A wire network of four cells at flux 1/8 per square

· · · 1 1
· 2 · 1 1
3 2 1 1 ·
4 4 1 · ·

Equal digits mark the unit squares of one cell, and thin wires follow the cells' outlines. With f = 1/8 flux quanta per square, bound the lowest eigenvalue λ of (−i d/ds − a)², where a is the vector potential along a wire and junctions are Kirchhoff. In a superconductor, λ sets the Little–Parks shift of Tc.

Bounds are rounded outwards (lower ones down, upper ones up). Percentages come from the printed bounds.

From the picture's lower left corner, the junctions are at A(1, 2), B(2, 2), C(0, 1), D(1, 1), E(2, 1), F(2, 0). A ring of length P whose flux is δ from an integer costs at least (2πδ/P)². Share out each wire's kinetic energy among rings:

cells enclosed | wires | P | flux | level | share | share×level ≥
1 | BE BF EF | 14 | 7/8 | π²/3136 | 1/4 | 0.0007
2 | AB AD BE DE | 6 | 1/4 | π²/144 | 1/12 | 0.0057
4 | CD CF DE EF | 6 | 1/4 | π²/144 | 1/12 | 0.0057
2, 3 | AB AC BE CD DE | 8 | 3/8 | 9π²/1024 | 1/12 | 0.0072
2, 4 | AB AD BE CD CF EF | 10 | 1/2 | π²/100 | 1/12 | 0.0082
3, 4 | AC AD CF DE EF | 8 | 3/8 | 9π²/1024 | 1/12 | 0.0072
1, 2, 3, 4 | AB AC BF CF | 20 | 3/2 | π²/400 | 3/4 | 0.0185

No wire's shares may exceed 1 in all, and each wire collects share×level from every ring through it. The phase θ is for later.

wire | cells beside it | ℓ | θ = 2πf∫x dy | share used | cost per probability
AB | 2 | 3 | −π/4 | 1 | 0.0057 + 0.0072 + 0.0082 + 0.0185 = 0.0396
AC | 3 | 2 | 0 | 11/12 | 0.0072 + 0.0072 + 0.0185 = 0.0329
AD | 2, 3 | 1 | −π/4 | 1/4 | 0.0057 + 0.0082 + 0.0072 = 0.0211
BE | 1, 2 | 1 | −π/2 | 1/2 | 0.0007 + 0.0057 + 0.0072 + 0.0082 = 0.0218
BF | 1 | 12 | −11π/4 | 1 | 0.0007 + 0.0185 = 0.0192
CD | 3, 4 | 1 | 0 | 1/4 | 0.0057 + 0.0072 + 0.0082 = 0.0211
CF | 4 | 3 | 0 | 1 | 0.0057 + 0.0082 + 0.0072 + 0.0185 = 0.0396
DE | 2, 4 | 1 | 0 | 1/3 | 0.0057 + 0.0057 + 0.0072 + 0.0072 = 0.0258
EF | 1, 4 | 1 | −π/2 | 1/2 | 0.0007 + 0.0057 + 0.0082 + 0.0072 = 0.0218

The cheapest wire bounds the whole, so λ ≥ 0.0192, set by BF. From above, London's trial state has constant modulus. If its phase winds (1, 0, 0, 0) times around the cells, its loop currents 2πj obey Kirchhoff's equations, with lengths as resistances and winding − flux as the source:

14j₁ − j₂ − j₄ = 1 − 7/8
−j₁ + 6j₂ − j₃ − j₄ = −1/4
−j₂ + 4j₃ − j₄ = −1/8
−j₁ − j₂ − j₃ + 6j₄ = −1/4

Thus j = (0, −1, −1, −1)/16, and Σj×(right side) = 5/128. Times 4π², over the total length 25, this gives λ ≤ 0.06169. The windings (1, 0, 0, 1) give the next-lowest value, 0.1584.

Solving on each wire gives an exact count. The levels below k² number Σ⌊kℓ/π⌋ plus the negative pivots of the Hermitian matrix with diagonal Σ cot kℓ and off-diagonals −Σexp(iθ)/sin kℓ.

Here every kℓ is below π, so only the pivots count.

k | pivots, A to F | count
0.1856 | 9.50, 5.79, 8.65, 7.48, 7.03, 0.0058 | 0
0.1857 | 9.50, 5.78, 8.64, 7.48, 7.02, −0.0037 | 1

The count gives 0.034447 ≤ λ ≤ 0.034485. The rings reach 56% of that upper bound, and London's exceeds it by 79%.

The three methods at this and other fields:

flux f | rings' bound, best shares | λ | London's bound | windings
1/16 | 0.0192 | 0.0403 to 0.0404 | 0.0446 | (0, 0, 0, 0)
1/8 | 0.0200 | 0.034447 to 0.034485 | 0.0617 | (1, 0, 0, 0)
3/16 | 0.0181 | 0.0477 to 0.0478 | 0.140 | (1, 0, 0, 1)
1/4 | 0.0237 | 0.0449 to 0.0450 | 0.146 | (2, 0, 0, 1)
3/8 | 0.0273 | 0.0500 to 0.0501 | 0.0957 | (3, 1, 0, 1)
1/2 | 0.0440 | 0.0524 to 0.0525 | 0.133 | (4, 1, 0, 1)